Three strictly correlated electrons in a dot of 12 squares

In the continuous plane, the density ρ is constant on unit squares, listed with their lowest corners: A (0,0) 0.55, B (1,0) 0.25, C (0,1) 0.3, D (0,2) 0.25, E (1,2) 0.55, F (2,2) 0.25, G (0,3) 0.15, H (1,3) 0.25, J (2,3) 0.15, K (0,4) 0.1, L (1,4) 0.1, M (2,4) 0.1. Pairs at distance d repel with w = 1/√(d² + 1). V is the least mean repulsion of any plan, a joint distribution of the 3 positions with density ρ.

Bounds on V are rounded outwards (lower ones down, upper ones up), and the constant κ is rounded up. Gaps come from the printed numbers.

With ∫rρ = (3.65, 6.75) and ∫r²ρ = 26.80, the mean d² of a pair is at most about (26.80 − 58.89/3) = 7.17, which would need a fixed centre of mass. As w is falling and convex in d², V ≥ 1.049.

A plan on cell centres becomes a continuous one, with the same distances, when all particles slide together across their cells. This one gives V ≤ 1.235:
probability | cells | d² | repulsion, rounded
0.15 | ADF | 4, 8, 4 | 0.4472 + 0.3333 + 0.4472 = 1.2277
0.15 | AEH | 5, 10, 1 | 0.4082 + 0.3015 + 0.7071 = 1.4168
0.05 | AEJ | 5, 13, 2 | 0.4082 + 0.2673 + 0.5774 = 1.2529
0.1 | AEK | 5, 16, 5 | 0.4082 + 0.2425 + 0.4082 = 1.0589
0.1 | AEL | 5, 17, 4 | 0.4082 + 0.2357 + 0.4472 = 1.0911
0.1 | BCH | 2, 9, 5 | 0.5774 + 0.3162 + 0.4082 = 1.3018
0.1 | BDJ | 5, 10, 5 | 0.4082 + 0.3015 + 0.4082 = 1.1179
0.05 | BEG | 4, 10, 2 | 0.4472 + 0.3015 + 0.5774 = 1.3261
0.1 | CEM | 2, 13, 5 | 0.5774 + 0.2673 + 0.4082 = 1.2529
0.1 | CFG | 5, 4, 5 | 0.4082 + 0.4472 + 0.4082 = 1.2636

For a lower bound, take any plan and round each coordinate up or down at random, independently and without bias, to a mesh of spacing h. That adds a variance of h²/6 on average, so if w″ ≤ κ the repulsion rises by at most κh²/6 for each pair and axis, or κh² in all. Here w″ peaks at d² = 1.5, and κ = 0.203 suffices. Whatever the plan, each cell's weight goes equally to its corners, giving node occupations m. So for any potential u on the nodes, the rounded plan costs at least the mesh bound, Σmu + min(repulsion − Σu), minimized over all their configurations. For h = 1, with an optimal u rounded:
y = 0, x = 0, 1, 2: m = 0.1375, 0.2, 0.0625; u = 0.131, 0.187, 0.142
y = 1, x = 0, 1, 2: m = 0.2125, 0.275, 0.0625; u = 0.296, 0.401, 0.348
y = 2, x = 0, 1, 2, 3: m = 0.1375, 0.275, 0.2, 0.0625; u = 0.405, 0.611, 0.483, 0.224
y = 3, x = 0, 1, 2, 3: m = 0.1, 0.3, 0.3, 0.1; u = 0.352, 0.526, 0.439, 0.229
y = 4, x = 0, 1, 2, 3: m = 0.0625, 0.15, 0.15, 0.0625; u = 0.206, 0.267, 0.221, 0.124
y = 5, x = 0, 1, 2, 3: m = 0.025, 0.05, 0.05, 0.025; u = 0.065, 0.089, 0.07, 0
Rounded down, Σmu is 1.0445 and the minimum is 0.0711, with particles at (2, 0), (1, 2) and (1, 4).

Finer meshes, with upper bounds from sliding plans across cells of side h (the best of which stands for V in gap/V), give
h | nodes | mesh bound | κh², rounded up | V ≥ | V ≤ | gap/V | time
1 | 22 | 1.115 | 0.203 | 0.912 | 1.235 | 28% | 0.02 s
1/2 | 67 | 1.152 | 0.051 | 1.101 | 1.181 | 6.9% | 0.06 s
1/3 | 136 | 1.159 | 0.023 | 1.136 | 1.172 | 3.1% | 0.3 s
1/4 | 229 | 1.1615 | 0.0127 | 1.1488 | 1.1685 | 1.7% | 1 s
1/6 | 487 | 1.1633 | 0.0057 | 1.1576 | 1.1665 | 0.76% | 11 s

Averages over the finest plan (uncertified):
one electron in | the others' centre | nearest neighbour
A, around (0.5, 0.5) | (1.6, 3.1) | 2.2
B, around (1.5, 0.5) | (1.1, 2.7) | 2.2
C, around (0.5, 1.5) | (1.6, 2.8) | 1.9
D, around (0.5, 2.5) | (1.7, 1.8) | 1.9
E, around (1.5, 2.5) | (1.0, 2.3) | 1.9
F, around (2.5, 2.5) | (0.7, 2.1) | 1.9
G, around (0.5, 3.5) | (1.4, 1.6) | 2.0
H, around (1.5, 3.5) | (1.0, 1.3) | 1.9
J, around (2.5, 3.5) | (0.9, 1.5) | 2.1
K, around (0.5, 4.5) | (1.3, 1.9) | 2.4
L, around (1.5, 4.5) | (0.9, 1.6) | 2.2
M, around (2.5, 4.5) | (1.0, 1.7) | 2.3